Four strictly correlated electrons in a harmonic wire

On a continuous line, ρ is the density of oscillator levels of unit length, occupied by 1 in n = 0, 1 in n = 2, 1 in n = 3 and 1 in n = 4. Pairs at distance d repel with w = 1/d − 1/√(d² + 16). V is the least mean repulsion of any plan, a joint distribution of the four positions with density ρ.

Bounds on the repulsion are rounded outwards (lower ones down, upper ones up), but the terms of a sum to the nearest. Gaps come from the printed numbers.

Let N(x) be the mean number to the left of x. For falling, convex w, Seidl's plan is optimal (Colombo, De Pascale and Di Marino): draw t uniformly from (0, 1), and put the electrons where N(x) = t, t + 1, t + 2 and t + 3. It keeps the count in every interval as steady as whole numbers allow. Here the electrons' territories meet at x = −1.39, 0.00 and 1.39.

To bound its energy, cut t into K equal slices. Since w is convex, a pair's mean repulsion in a slice is at least w at its mean distance (Jensen), and at most the chord of w there, drawn across all distances that the positions' ranges allow (w at the least, if they are unbounded). For K = 5, with the chords from unrounded positions:
t | ranges of the positions | mean positions | repulsion ≥ | ≤
0 to 0.2 | −∞ to −2.58, −1.39 to −1.04, 0.00 to 0.19, 1.39 to 1.73 | −2.882, −1.211, 0.096, 1.566 | 0.3678 + 0.1353 + 0.0577 + 0.5275 + 0.1547 + 0.4456 ≥ 1.688 | 2.044
0.2 to 0.4 | −2.58 to −2.27, −1.04 to −0.71, 0.19 to 0.42, 1.73 to 2.01 | −2.419, −0.872, 0.302, 1.878 | 0.4132 + 0.1608 + 0.0624 + 0.6119 + 0.1576 + 0.4019 ≥ 1.807 | 1.913
0.4 to 0.6 | −2.27 to −2.01, −0.71 to −0.42, 0.42 to 0.71, 2.01 to 2.27 | −2.14374, −0.55832, 0.55832, 2.14374 | 0.3983 + 0.1629 + 0.0627 + 0.6548 + 0.1629 + 0.3983 ≥ 1.839 | 1.952
0.6 to 0.8 | −2.01 to −1.73, −0.42 to −0.19, 0.71 to 1.04, 2.27 to 2.58 | −1.878, −0.302, 0.872, 2.419 | 0.4019 + 0.1576 + 0.0624 + 0.6119 + 0.1608 + 0.4132 ≥ 1.807 | 1.913
0.8 to 1 | −1.73 to −1.39, −0.19 to 0.00, 1.04 to 1.39, 2.58 to ∞ | −1.566, −0.096, 1.211, 2.882 | 0.4456 + 0.1547 + 0.0577 + 0.5275 + 0.1353 + 0.3678 ≥ 1.688 | 2.044

Averaging over the slices, with the last upper bound standing for V in gap/V:
K | V ≥ | V ≤ | gap/V | time
1 | 1.76 | no bound | – | 0.03 s
2 | 1.76 | 3.14 | 78% | 0.04 s
5 | 1.7658 | 1.9732 | 12% | 0.09 s
20 | 1.7693 | 1.7872 | 1.0% | 0.4 s
100 | 1.76998 | 1.77145 | 0.083% | 2 s
500 | 1.770052 | 1.770217 | 0.0093% | 8 s

The dual certificate is the Kantorovich potential u, whose slope at x is the leftward force from the other electrons when one is at x. With u(−∞) = 0, uncertified and from unrounded positions:
x | ρ | N(x) | the others | u′ | u
−3 | 0.20 | 0.052 | −1.3, 0.0, 1.5 | 0.44 | 0.57
−2.5 | 0.60 | 0.246 | −1.0, 0.2, 1.8 | 0.54 | 0.82
−2 | 0.76 | 0.611 | −0.4, 0.7, 2.3 | 0.52 | 1.09
−1.5 | 0.56 | 0.939 | −0.1, 1.3, 3.0 | 0.60 | 1.36
−1 | 0.60 | 1.223 | −2.5, 0.2, 1.8 | 0.36 | 1.56
−0.5 | 0.72 | 1.539 | −2.1, 0.6, 2.2 | 0.53 | 1.79
0.5 | 0.72 | 2.461 | −2.2, −0.6, 2.1 | −0.53 | 1.79
1 | 0.60 | 2.777 | −1.8, −0.2, 2.5 | −0.36 | 1.56
1.5 | 0.56 | 3.061 | −3.0, −1.3, 0.1 | −0.60 | 1.36
2 | 0.76 | 3.389 | −2.3, −0.7, 0.4 | −0.52 | 1.09
2.5 | 0.60 | 3.754 | −1.8, −0.2, 1.0 | −0.54 | 0.82
3 | 0.20 | 3.948 | −1.5, 0.0, 1.3 | −0.44 | 0.57